A moment hierarchy for Fe₁₂Mn as a centred icosahedron

Sites 1…12 are Fe³⁺ (s = 5/2); site 13 is Mn³⁺ (s = 2). H = Σ J Sᵢ·Sⱼ over 42 bonds (model values, cm⁻¹):
J = 40 on the path 1–2–…–12, 1–3, 1–6, 1–10, 1–12, 2–4, 2–9, 2–10, 3–5, 3–6, 4–8, 4–9, 5–7, 5–8, 6–12, 7–11, 7–12, 8–11, 9–11, 10–12
J = 10 on 1–13, 2–13, 3–13, 4–13, 5–13, 6–13, 7–13, 8–13, 9–13, 10–13, 11–13, 12–13
It has 1.1×10¹⁰ states and 120 site symmetries. Enclose its ground-state energy E₀.

Bounds are rounded outwards (lower ones down, upper ones up). Gaps and percentages come from the printed bounds.

Luttinger–Tisza. As a matrix, J + diag(μ) ⪰ 0 for μ = 89.5 on {1…12} and 4.2 on {13}. Then H + ½Σ μSᵢ² is a sum of squares, and E₀ ≥ −½Σ μ s(s+1) = −½(12×89.5×8.75 + 4.2×6) ≥ −4711.4. With s² instead, unentangled states have ⟨H⟩ ≥ −3364.7.

Or split H into solvable pieces and their symmetry images, and add up the minima. S(A) sums the spins on the sites A:
  S(1,2,3,13)² ≥ (1/2)×(3/2) = 0.75 [20 images]
  9 S(1,2,3)² ≥ 9×(1/2)×(3/2) = 6.75 [20 images]
Pairs in several pieces get their full J: 2×18 + 2×2 = 40 on 1–2; 5×2 = 10 on 1–13 (and pairs equivalent by symmetry). Subtract the squares' s(s+1) terms, 600×8.75 + 20×6 = 5370. So E₀ ≥ 20×0.75 + 20×6.75 − 5370 = −5220.

Matrix-product states of spin 1 keeping 10, 30, 100 and 300 multiplets (46 s) certify E₀ ≤ −3432.4, −3746.9, −3831.3 and −3853.6. From below, minimize ⟨H⟩ over moments that obey ⟨O†O⟩ ≥ 0 for O in a growing span of operators, and two commutator conditions that any ground state meets. Quadratics are Sᵢ·Sⱼ, Sᵢ×Sⱼ and the symmetric traceless tensors SᵢᵃSⱼᵇ (also with i = j). Gaps are relative to the best trial energy, −3853.6:
  the identity and the 13 spins, which is Luttinger–Tisza with the best μ (4 moments, <0.1 s): E₀ ≥ −4708.2, gap 22%
  + quadratics on the 42 bonds (43 moments, 0.1 s): E₀ ≥ −4028.9, gap 4.5%
  + quadratics on all 78 pairs (56 moments, 0.2 s): E₀ ≥ −3992.7, gap 3.6%
  + ⟨[H, Sᵢ·Sⱼ×Sₖ]⟩ = 0 (56 moments, <0.1 s): E₀ ≥ −3992.5, gap 3.6%
  + ⟨[O†, [H, O]]⟩ ≥ 0 (56 moments, 0.4 s): E₀ ≥ −3969.1, gap 3.0%
  + Sᵢ(Sⱼ·Sₖ) and Sᵢ·Sⱼ×Sₖ on connected sites (637 moments, 4 s): E₀ ≥ −3912.8, gap 1.5%
So −300.99 ≤ E₀/13 ≤ −296.43. Entanglement gains at least −3364.7 + 3853.6 = 488.9 cm⁻¹, and the enclosure's width, 59.2, is 12% of that.

The quadratics gain 715.5 in reaching −3992.7. That bound falls to −4071.0 (11% of the gain lost) without Sᵢ·Sⱼ, falls to −4606.4 (86% of the gain lost) without Sᵢ×Sⱼ and barely changes without the tensors.

Uncertified mean ⟨Sᵢ·Sⱼ⟩ in the last relaxation (trial state in brackets):
  distance 1: −3.24 (−3.19) on 30 pairs like 1–2, −0.18 (−0.25) on 12 pairs like 1–13
  distance 2: 2.72 (2.65) on 30 pairs like 1–4, −6.02 (−5.88) on 6 pairs like 1–8
The pieces' gap of 35% arises as the trial state's unrounded correlations give S(1,2,3,13)² ≈ 12 against 0.75 and 9 S(1,2,3)² ≈ 64 against 6.75.

With ⟨H⟩ at most the trial energy, quadratics and commutators certify that in any ground state ⟨Sᵢ·Sⱼ⟩, averaged over the 12 pairs like 1–13, is in [−0.71, 0.01], which leaves its sign open. Likewise S(S+1) ≤ 15, so the total spin is at most 3.